An electron in a layer with image forces and an electric field: local-energy bounds

In effective atomic units, H = −½ d²/dz² − 0.25/z + 0.1z acts in the 1D continuum region 0 < z < 4, with ψ = 0 on both walls. The 1/z term is the attraction to an image charge. The electric force is 0.1, towards the left wall. Bound E, the lowest level, from both sides.

Bounds, including intermediate ones, are rounded outwards (lower ones down, upper ones up). Gaps and shortfalls come from the printed numbers.

The term 0.1z is at least 0. Removing the wall at z = 4 lowers every level, to the Coulomb level n = 1, so E ≥ −0.25²/(2·1²) = −0.03125. A share 0.32 of the kinetic energy holds −0.25/z above its level n = 1, −0.03125/0.32. The other 0.68 sees the empty cavity, whose lowest level exceeds 0.3084, so E ≥ 0.68·0.3084 − 0.03125/0.32 ≥ 0.1120. The tangent 0.25/z ≤ (3/32)/z² + 1/6 turns the empty cavity's Bessel order 1/2 into 1/4. That function's first positive zero exceeds 2.78, so E ≥ 2.78²/32 − 1/6 ≥ 0.07484.

Put z = 4x and write ψ = f(x). On 0 < x < 1,
  Hf = [−5x f″ − (10 − 64x²)f]/(160x).
The boundary conditions are f(0) = 0 and f(1) = 0. If f > 0 inside, E lies between the extremes of the local energy e = Hf/f (Barta). For e to stay finite, f needs f″(0) = −2f′(0) and f″(1) = 0.

For f = a₀ + a₁x + a₂x² + a₃x³ + a₄x⁴ that means a₀ = 0, a₁ + a₂ = 0, a₀ + a₁ + a₂ + a₃ + a₄ = 0 and a₂ + 3a₃ + 6a₄ = 0, so f = 3x − 3x² − x³ + x⁴ = x(1 − x)(3 − x²). Then e = (30 + 101x − 32x³)/(240 − 80x²), which is least at x = 0 and greatest at x = 1, so 0.125 ≤ E ≤ 0.61875.

Degree 5 allows:
  f = x(1 − x)(2 − 2x² + x³) = 2x − 2x² − 2x³ + 3x⁴ − x⁵,
  f′ = 2 − 4x − 6x² + 12x³ − 5x⁴,
  f″ = −4 − 12x + 36x² − 20x³,
  160x·Hf = 80x² − 32x³ − 58x⁴ − 118x⁵ + 192x⁶ − 64x⁷,
  e = (40 + 24x − 5x² − 64x³ + 32x⁴)/(160 − 160x² + 80x³).
Expand both polynomials in x^j(1 − x)^(4 − j):
j | numerator | denominator | ratio
0 | 40 | 160 | 0.250
1 | 184 | 640 | 0.288
2 | 307 | 800 | 0.384
3 | 158 | 400 | 0.395
4 | 27 | 80 | 0.338
The denominators are positive, so f has no other zero and e is a weighted mean of the ratios. Rows 0 and 3 prove 0.250 ≤ E ≤ 0.395.

Degree 6 does better:
  f = x(1 − x)(11 − 16x² + 13x³ − 3x⁴) = 11x − 11x² − 16x³ + 29x⁴ − 16x⁵ + 3x⁶,
  f′ = 11 − 22x − 48x² + 116x³ − 80x⁴ + 18x⁵,
  f″ = −22 − 96x + 348x² − 320x³ + 90x⁴,
  160x·Hf = 590x² − 876x³ + 606x⁴ − 1314x⁵ + 1826x⁶ − 1024x⁷ + 192x⁸,
  e = (295 − 143x + 160x² − 497x³ + 416x⁴ − 96x⁵)/(880 − 1280x² + 1040x³ − 240x⁴).
Expand both polynomials in x^j(1 − x)^(5 − j):
j | numerator | denominator | ratio
0 | 295 | 880 | 0.3352
1 | 1332 | 4400 | 0.3027
2 | 2538 | 7520 | 0.3375
3 | 2075 | 6000 | 0.3458
4 | 805 | 2400 | 0.3354
5 | 135 | 400 | 0.3375
Rows 1 and 3, rounded outwards, prove 0.3027 ≤ E ≤ 0.3459. Subdivision sharpens that to 0.3220 ≤ E ≤ 0.3385, with e least near x = 0.20.

The next level is Δ ≈ 0.909 higher. Polynomials fitted to flatten e about a numerical solution's energy, checked exactly, give:
degree | lower | upper | gap/Δ | seconds
6 | 0.323 | 0.339 | 0.018 | 0.008
8 | 0.32933 | 0.33014 | 8.9e-4 | 0.01
10 | 0.329735 | 0.329767 | 3.5e-5 | 0.01
12 | 0.32975088 | 0.32975116 | 3.1e-7 | 0.02

At E ≈ 0.3298 the eigenfunction's series begins x − x² − 1.43x³ + 2.18x⁴ − 0.106x⁵, and f/11 begins x − x² − 1.45x³ + 2.64x⁴ − 1.45x⁵. The printed f of degree 6 has ⟨z⟩ ≈ 1.764, against 1.756 for the eigenfunction (both uncertified). Its bounds are 0.018 Δ apart, while its mean energy is only 3.6e-5 Δ above E (from unrounded values). The comparison bounds fall short of the best upper bound by 0.40 Δ (free atom), 0.24 Δ (shared kinetic energy) and 0.28 Δ (inverse-square tangent).

The lowest level of H + gz is concave in g, with slope ⟨z⟩. Local-energy bounds put it above 0.34724 at g = 0.01, above 0.31213 at g = −0.01 and below 0.32976 at g = 0. The two chords give 1.748 ≤ ⟨z⟩ ≤ 1.763.